Stability against breakup of t d p μ⁻ μ⁻

Five point charges move in continuous three-dimensional space, with H = Σ pᵢ²/2mᵢ + Σᵢ<ⱼ qᵢqⱼ/rᵢⱼ and ħ = 1. Particles 1 to 5 are t, d, p, μ⁻, μ⁻, with charges +1, +1, +1, −1, −1 and masses 26.58, 17.75, 8.88, 1, 1 in muon masses, so that energies are in muonic hartree. Only Coulomb forces act, and nothing decays. E is the bottom of the spectrum, at zero total momentum, with identical particles symmetric in space. Labels such as 14 name groups of particles. Is there a bound state, and by how much?

All bounds are rounded outwards (lower ones down, upper ones up), with T and the required −V rounded up. Percentages come from the printed numbers and, except the first trial function's, are rounded down.

By the HVZ theorem the continuum starts at the lowest breakup into two fragments. A trial energy proves binding only against lower bounds on those. A fragment with no attraction counts as 0, and a pair with attraction −g/r and ν = 1/mᵢ + 1/mⱼ has −g²/(2ν). Triples are bounded below by a verified local energy (Barta) or by their pairs, and quadruples by a splitting into triples or by H₂'s clamped-nuclei curve. Upper bounds come from Gaussians or from their own breakups. Rounded outwards:
14 (t μ⁻), 15: g = 1, ν = 1/26.58 + 1, energy [−0.48188, −0.48187]
24 (d μ⁻), 25: g = 1, ν = 1/17.75 + 1, energy [−0.47334, −0.47333]
34 (p μ⁻), 35: g = 1, ν = 1/8.88 + 1, energy [−0.44940, −0.44939]
124 (t d μ⁻), 125: [−0.53992, −0.53857], at least 11% below its pair 14
134 (t p μ⁻), 135: [−0.52130, −0.51986], at least 7.8% below its pair 14
145 (t μ⁻ μ⁻): [−0.51027, −0.50753], at least 5.3% below its pair 14
234 (d p μ⁻), 235: [−0.51419, −0.51269], at least 8.3% below its pair 24
245 (d μ⁻ μ⁻): [−0.50065, −0.49809], at least 5.2% below its pair 24
345 (p μ⁻ μ⁻): [−0.47442, −0.47186], at least 4.9% below its pair 34
1234 (t d p μ⁻), 1235: [−0.83810, −0.53857]
1245 (t d μ⁻ μ⁻): [−1.09190, −1.05086]
1345 (t p μ⁻ μ⁻): [−1.06097, −1.01235]
2345 (d p μ⁻ μ⁻): [−1.05108, −0.99949]

The breakups, up to symmetry, are:
fragments | their charges | energy
1245 + 3 | 0, +1 | [−1.09190, −1.05086]
1345 + 2 | 0, +1 | [−1.06097, −1.01235]
2345 + 1 | 0, +1 | [−1.05108, −0.99949]
234 + 15 | +1, 0 | [−0.99607, −0.99456]
134 + 25 | +1, 0 | [−0.99464, −0.99319]
124 + 35 | +1, 0 | [−0.98932, −0.98796]
1234 + 5 | +2, −1 | [−0.83810, −0.53857]
145 + 23 | −1, +2 | [−0.51027, −0.50753]
245 + 13 | −1, +2 | [−0.50065, −0.49809]
345 + 12 | −1, +2 | [−0.47442, −0.47186]
123 + 45 | +3, −2 | 0
The threshold is in [−1.09190, −1.05086].

A first trial function is exp(−Σ aᵢⱼrᵢⱼ²), with a₁₄ = a₁₅ = 0.11, a₂₄ = a₂₅ = 0.11, a₃₄ = a₃₅ = 0.0015 and the rest zero. Its kinetic energy is (3/2)Σaν ≈ (3/2)(2 × 0.11 × 1.038 + 2 × 0.11 × 1.056 + 2 × 0.0015 × 1.113) ≈ 0.696. Each ⟨1/r⟩ is √(8/(πΩ)), where Ω is the pair's resistance in a network of conductances aᵢⱼ: Ω₁₂ = 9.091, Ω₁₃ = 337.9, Ω₁₄ = Ω₁₅ = 6.803, Ω₂₃ = 337.9, Ω₂₄ = Ω₂₅ = 6.803, Ω₃₄ = Ω₃₅ = 335.6, Ω₄₅ = 9.029. The potential energy is 0.5293 + 0.08681 − 2 × 0.6118 + 0.08681 − 2 × 0.6118 − 2 × 0.08711 + 0.5311 ≈ −1.387. The total, about −0.691, is 37% short of −1.09190.

Sums of such Gaussians, symmetrized and with every aᵢⱼ locally optimized as a random search adds terms, under a growing cap on their widths, give in ball arithmetic the upper bounds U. Margins are relative, and rounded down.
Gaussians | U | margin below −1.09190 | below −1.05086 (no proof) | seconds
1 | −0.827 | −24.3% | −21.4% | 0.2
4 | −0.991 | −9.25% | −5.70% | 1
12 | −1.053 | −3.57% | 0.203% | 2.6
35 | −1.10911 | 1.57% | 5.54% | 5.7
100 | −1.12164 | 2.72% | 6.73% | 12
300 | −1.12456 | 2.99% | 7.01% | 51

U first passes −1.09190 with 35 Gaussians. The system is bound, by at least 0.0326. A separate splitting of H into triples gives E ≥ −1.9241, so the binding energy is at most 0.874.

In the last trial state (⟨1/r⟩ is rounded so as to raise the energy, and ⟨r⟩ is uncertified):
pairs | qᵢqⱼ | ⟨1/r⟩ | ⟨r⟩ | ⟨r⟩ of the pair alone
12 | +1 | 0.48957 | 2.29 | –
13 | +1 | 0.43595 | 2.63 | –
14, 15 | −1 | 0.72536 | 2.03 | 1.56
23 | +1 | 0.42027 | 2.74 | –
24, 25 | −1 | 0.70004 | 2.10 | 1.58
34, 35 | −1 | 0.61793 | 2.37 | 1.67
45 | +1 | 0.49178 | 2.59 | –
Its potential energy is thus V ≤ −2.2490, and its kinetic energy is found to be T ≤ 0.67018/m₁ + 0.60860/m₂ + 0.42716/m₃ + 0.50850/m₄ + 0.50850/m₅. For other masses the same state, best dilated, gives E ≤ −V²/(4T). That proves binding if it's below each breakup whose fragments don't have opposite charges, since a 1/r tail binds any that do. For a fragment of three or more, lighter particles keep the lower bound, and ones f times as heavy at worst multiply it by f. For example:
change | T | E ≤ | those breakups ≥ | verdict
m₁ × 0.8 | 1.1310 | −1.1180 | −1.0919 (1245 + 3) | bound
m₁ × 1.25 | 1.1196 | −1.1294 | −1.3649 (1245 + 3) | undecided
m₂ × 0.8 | 1.1332 | −1.1158 | −1.0919 (1245 + 3) | bound
m₂ × 1.25 | 1.1178 | −1.1312 | −1.3649 (1245 + 3) | undecided
m₃ × 0.8 | 1.1367 | −1.1124 | −1.0919 (1245 + 3) | bound
m₃ × 1.25 | 1.1150 | −1.1340 | −1.3263 (1345 + 2) | undecided
m₄ × 0.8 | 1.2518 | −1.0101 | −1.0919 (1245 + 3) | undecided
m₄ × 1.25 | 1.0230 | −1.2360 | −1.3649 (1245 + 3) | undecided
m₄ and m₅ × 0.8 | 1.3789 | −0.9170 | −1.0919 (1245 + 3) | undecided
m₄ and m₅ × 1.25 | 0.92121 | −1.3726 | −1.3649 (1245 + 3) | bound
At the original masses it's enough that −V ≥ 2.2164 > √(4 × 1.1247 × 1.09190). The repulsions add up to at most 1.838 and can only raise thresholds, so they could all be 1.7% stronger.